Casimir inequalities for the spin-(½, 1, ½) Heisenberg isosceles triangular tube

Each cell n ∈ ℤ has spins aₙ, bₙ and cₙ of lengths ½, 1 and ½ (ħ = 1), and

H = Σₙ [4 (aₙ·aₙ₊₁ + bₙ·bₙ₊₁ + cₙ·cₙ₊₁) + 2 (aₙ·bₙ + bₙ·cₙ) + aₙ·cₙ].

Bound the ground-state energy per cell, e, in exact rationals by adding angular momenta.

Bounds and percentage ranges are rounded outwards (lower ends down, upper ends up). The gap and percentages come from the printed bounds.

Averaged over n, let x = ⟨aₙ·aₙ₊₁ + cₙ·cₙ₊₁⟩/2, y = ⟨bₙ·bₙ₊₁⟩, z = ⟨aₙ·bₙ + bₙ·cₙ⟩/2 and u = ⟨aₙ·cₙ⟩, so that e = 8x + 4y + 4z + u. A block here is two groups of spins, with one coupling inside each and one between them. The pairs in a group of total length A add up to [A(A + 1) − Σs(s + 1)]/2, and groups of lengths A ≥ B have a scalar product in [−B(A + 1), AB]. A block's lowest level, averaged over its images under the lattice's symmetries, is a linear inequality on the means, and a linear program combines these.

Single bonds give x ≥ −3/4, y ≥ −2, z ≥ −1 and u ≥ −3/4, so e ≥ −6 − 8 − 4 − 3/4 = −75/4 = −18.75.

Blocks of three spins:
- a₂·(a₁ + a₃) ≥ −½×(1 + 1), so x ≥ −1/2 (the last optimum had −3/4).
- a₁·(b₁ + a₂) ≥ −½×(3/2 + 1), so x + z ≥ −5/4 (was −7/4).
- b₂·(b₁ + b₃) ≥ −1×(2 + 1), so y ≥ −3/2 (was −2).
- With a₁ + c₁ of length 0 or 1, b₁·(a₁ + c₁) + 2 a₁·c₁ is at least 0 − 3/2 = −3/2 or −2 + 1/2 = −3/2, so z + u ≥ −3/4 (was −7/4).
Then e = 5x + 3(x + z) + 4y + (z + u) ≥ −5/2 − 15/4 − 6 − 3/4 = −13. An optimal point is x = −1/2, y = −3/2, z = −3/4, u = 0.

Blocks of four spins:
- a₂·(a₁ + b₂ + a₃) ≥ −½×(2 + 1), so 2x + z ≥ −3/2 (was −7/4).
Then e = 2x + 3(2x + z) + 4y + (z + u) ≥ −1 − 9/2 − 6 − 3/4 = −49/4 = −12.25. An optimal point is x = −1/2, y = −3/2, z = −1/2, u = −1/4. Such blocks of five or six gain nothing in x, y, z and u alone.

Bring in the uncoupled p = ⟨aₙ·bₙ₊₁ + bₙ·aₙ₊₁ + bₙ·cₙ₊₁ + cₙ·bₙ₊₁⟩/4 and q = ⟨bₙ·bₙ₊₂⟩, which must cancel in the end:
- With b₁ + a₂ + c₂ + b₃ of length 0, 1, 2 or 3, 3 b₂·(b₁ + a₂ + c₂ + b₃) + b₁·a₂ + b₁·c₂ + b₁·b₃ + a₂·c₂ + a₂·b₃ + c₂·b₃ is at least 0 − 11/4 = −11/4, −6 − 7/4 = −31/4, −9 + 1/4 = −35/4 or −12 + 13/4 = −35/4, so 6y + 6z + u + 4p + q ≥ −35/4.
- With a₁ + c₁ of length 0 or 1, −b₂·(a₁ + c₁) + a₁·c₁ is at least 0 − 3/4 = −3/4 or −1 + 1/4 = −3/4, so u − 2p ≥ −3/4.
- b₁·b₃ ≤ 1×1, so q ≤ 1.
Then e = 4x + 2(2x + z) + 2y + (1/3)(6y + 6z + u + 4p + q) + (2/3)(u − 2p) − (1/3)q ≥ −2 − 3 − 3 − 35/12 − 1/2 − 1/3 = −47/4 = −11.75. An optimal point is x = −1/2, y = −3/2, z = −1/2, u = 1/4, p = 1/2, q = 1.

All two-group blocks of up to six among seven consecutive spins (ordered a₁, b₁, c₁, a₂, …), with 10 unknowns, stay at −47/4. The uncoupled p and q were picked with hindsight, by trying subsets of the means in this program's certificate.

From above, take products of blocks in which two groups at full length are coupled to their least total spin. The projection theorem gives the moments, and a bond between blocks has their product. Periods of 1, 2 and 3 cells were searched.
- Single spins, repeated every two cells: point a₁, c₁, b₂ up and b₁, a₂, c₂ down. Then x = −1/4, y = −1, z = −1/2 and u = 1/4, so e ≤ −31/4 = −7.75.
- Pairs: nothing lower was found.
- Up to four spins: nothing lower was found.

Numerically, locally translation-invariant density matrices on 9 spins certify e ≥ −10.997 (0.7 s for the best cluster tried), and a matrix-product state of bond dimension 32 certifies e ≤ −10.322 (2 s). The gap between the rational bounds −47/4 and −31/4 is 4.00, about 39% of |e| ≈ 10.322. By the numerical bounds, the rational lower bound's own error is 18 to 36% of that gap.

The matrix-product state has x = −0.406, y = −1.307, z = −0.497, u = 0.142, p = 0.386 and q = 0.797 (uncertified). Its excess over −47/4, which includes its own error, is the sum of each inequality's slack times its multiplier:

inequality | slack | multiplier | product
x ≥ −1/2 | 0.094 | 4 | 0.376
2x + z ≥ −3/2 | 0.191 | 2 | 0.382
y ≥ −3/2 | 0.193 | 2 | 0.386
6y + 6z + u + 4p + q ≥ −35/4 | 0.409 | 1/3 | 0.136
u − 2p ≥ −3/4 | 0.120 | 2/3 | 0.080
q ≤ 1 | 0.203 | 1/3 | 0.068

These products, from the rounded means, add up to 1.428.

With coupling J on the u bonds, e = 8x + 4y + 4z + Ju. Keep to coupled pairs. Other blocks then matter too:
- a₂·(a₁ + c₂ + a₃) ≥ −½×(3/2 + 1), so 2x + u ≥ −5/4.

J | optimal x, y, z, u | e ≥
0 to 8 | −1/2, −3/2, −1/2, −1/4 | −12 − (1/4)J
8 to 16 | −1/4, −3/2, 0, −3/4 | −8 − (3/4)J